Completing the square for a cosh-type well on the line

(a) A particle on the line has H = −d²/dx² + V with V = 4 cosh²x − 12 sech²x (ħ²/2m = 1). E₀ is its lowest energy. Bound E₀ from below by factorizing H, and from above by a trial state.
(b) As in (a), with V = 4 cosh²x − 20 sech²x.

Bounds are rounded outwards (lower ones down, upper ones up). Gaps, and the percentages by which bounds miss, come from the rounded numbers as printed.

(a) The ground state has no node, so work among even states. Put y = sech²x ∈ (0, 1], so that y′ = −2y tanh x, tanh²x = 1 − y and V = 4/y − 12y.

For real W(x), integrating ‖ψ′ + Wψ‖² by parts gives H = A†A + U, with A = d/dx + W and U = V + W′ − W². As A†A ≥ 0, E₀ ≥ inf U, and a number lies under U if the difference can be written with no negative term.

With W = a tanh x, U = 4/y − a² + (a² + a − 12)y, and inf U is largest near a = 3.67. For W = (11/3) tanh x,
  W′ = 11y/3 and W² = 121/9 − 121y/9
  U = 4/y − 121/9 + 46y/9
  y(U + 221/50) = 4 − 4061y/450 + 46y²/9 = (46/9)(y − 7/8)² + (25/288 − 2y/25) ≥ 0
so E₀ ≥ −221/50 = −4.42.

With W = (a + by) tanh x, U = 4/y − a² + (a² − 2ab + a − 2b − 12)y + (2ab − b² + 3b)y² + b²y³, and inf U is largest near a = 4.43 and b = −0.706. For W = (111/25 − 18y/25) tanh x,
  W′ = 147y/25 − 54y²/25 and W² = 12321/625 − 16317y/625 + 864y²/125 − 324y³/625
  U = 4/y − 12321/625 + 12492y/625 − 1134y²/125 + 324y³/625
  y(U + 107/25) = 4 − 9646y/625 + 12492y²/625 − 1134y³/125 + 324y⁴/625 = (1 − y)[(y − 2/3)²(27999/10000 − 324y/625) + (81/16)(y − 166/225)²] ≥ 0
so E₀ ≥ −107/25 = −4.28.

Upper bound. The mean energy of any trial state is at least E₀. The state ψ = (sech x)^a has ⟨yⁿ⁺¹⟩/⟨yⁿ⟩ = 2(a + n)/(2a + 2n + 1), and kinetic energy a²/(2a + 1). So ⟨H⟩ = a²/(2a + 1) + 2(2a − 1)/(a − 1) − 24a/(2a + 1), which has a minimum near a = 4.09, and a = 4 gives E₀ ≤ 16/9 + 14/3 − 32/3 = −38/9 < −4.222.

A more flexible state does better. Take ψ = (1 − 5y/12)φ with φ = sech⁵x, so that ψ′/φ = (35y/12 − 5) tanh x. Averaging over the normalized φ², ⟨yⁿ⁺¹⟩/⟨yⁿ⟩ = 2(n + 5)/(2n + 11), so ⟨1/y⟩ = 9/8, ⟨y⟩ = 10/11, ⟨y²⟩ = 120/143 and ⟨y³⟩ = 112/143. Then
  norm = ⟨1 − 5y/6 + 25y²/144⟩ = 1 − 25/33 + 125/858 = 111/286
  kinetic = ⟨25 − 325y/6 + 5425y²/144 − 1225y³/144⟩ = 25 − 1625/33 + 27125/858 − 8575/1287 = 1825/2574
  potential = ⟨4/y − 10/3 − 407y/36 + 10y² − 25y³/12⟩ = 9/2 − 10/3 − 185/18 + 1200/143 − 700/429 = −3026/1287
and E₀ ≤ (1825/2574 − 3026/1287)/(111/286) = −1409/333 < −4.231.

So −4.280 ≤ E₀ ≤ −4.231, a gap of 1.3% of the zero-point energy (3.77). Numerically (uncertified) E₀ ≈ −4.2331. On the same scale the lower bounds −4.420 and −4.280 miss it by 5.0% and 1.2%, and the upper bounds −4.222 and −4.231 by 0.29% and 0.056%. In the numerical state, and for the last W, ⟨A†A⟩ makes up 9% of E₀ + 107/25 and ⟨U + 107/25⟩ the other 91%.

(b) Put y = sech²x ∈ (0, 1], so that y′ = −2y tanh x, tanh²x = 1 − y and V = 4/y − 20y.

With W = a tanh x, U = 4/y − a² + (a² + a − 20)y, and inf U is largest near a = 4.52. For W = (9/2) tanh x,
  W′ = 9y/2 and W² = 81/4 − 81y/4
  U = 4/y − 81/4 + 19y/4
  y(U + 277/24) = 4 − 209y/24 + 19y²/4 = (19/4)(y − 11/12)² + 5/576 ≥ 0
so E₀ ≥ −277/24 > −11.54167.

Upper bound. The state ψ = (sech x)^a has ⟨yⁿ⁺¹⟩/⟨yⁿ⟩ = 2(a + n)/(2a + 2n + 1), and kinetic energy a²/(2a + 1). So ⟨H⟩ = a²/(2a + 1) + 2(2a − 1)/(a − 1) − 40a/(2a + 1), which has a minimum near a = 4.79, and a = 14/3 gives E₀ ≤ 196/93 + 50/11 − 560/31 = −11674/1023 < −11.41153.

A more flexible state does better. Take ψ = (1 − y/3)φ with φ = (sech x)^(11/2), so that ψ′/φ = (5y/2 − 11/2) tanh x. Averaging over the normalized φ², ⟨yⁿ⁺¹⟩/⟨yⁿ⟩ = (2n + 11)/(2(n + 6)), so ⟨1/y⟩ = 10/9, ⟨y⟩ = 11/12, ⟨y²⟩ = 143/168 and ⟨y³⟩ = 715/896. Then
  norm = ⟨1 − 2y/3 + y²/9⟩ = 1 − 11/18 + 143/1512 = 731/1512
  kinetic = ⟨121/4 − 231y/4 + 135y²/4 − 25y³/4⟩ = 121/4 − 847/16 + 6435/224 − 17875/3584 = 539/512
  potential = ⟨4/y − 8/3 − 176y/9 + 40y²/3 − 20y³/9⟩ = 40/9 − 8/3 − 484/27 + 715/63 − 3575/2016 = −39749/6048
and E₀ ≤ (539/512 − 39749/6048)/(731/1512) < −11.41657.

So −11.54167 ≤ E₀ ≤ −11.41657, a gap of 2.7% of the zero-point energy (4.58). Numerically (uncertified) E₀ ≈ −11.417214. On the same scale the lower bound misses it by 2.7%, and the upper bounds −11.41153 and −11.41657 by 0.12% and 0.014%. In the numerical state, ⟨A†A⟩ makes up 8% of E₀ + 277/24 and ⟨U + 277/24⟩ the other 92%.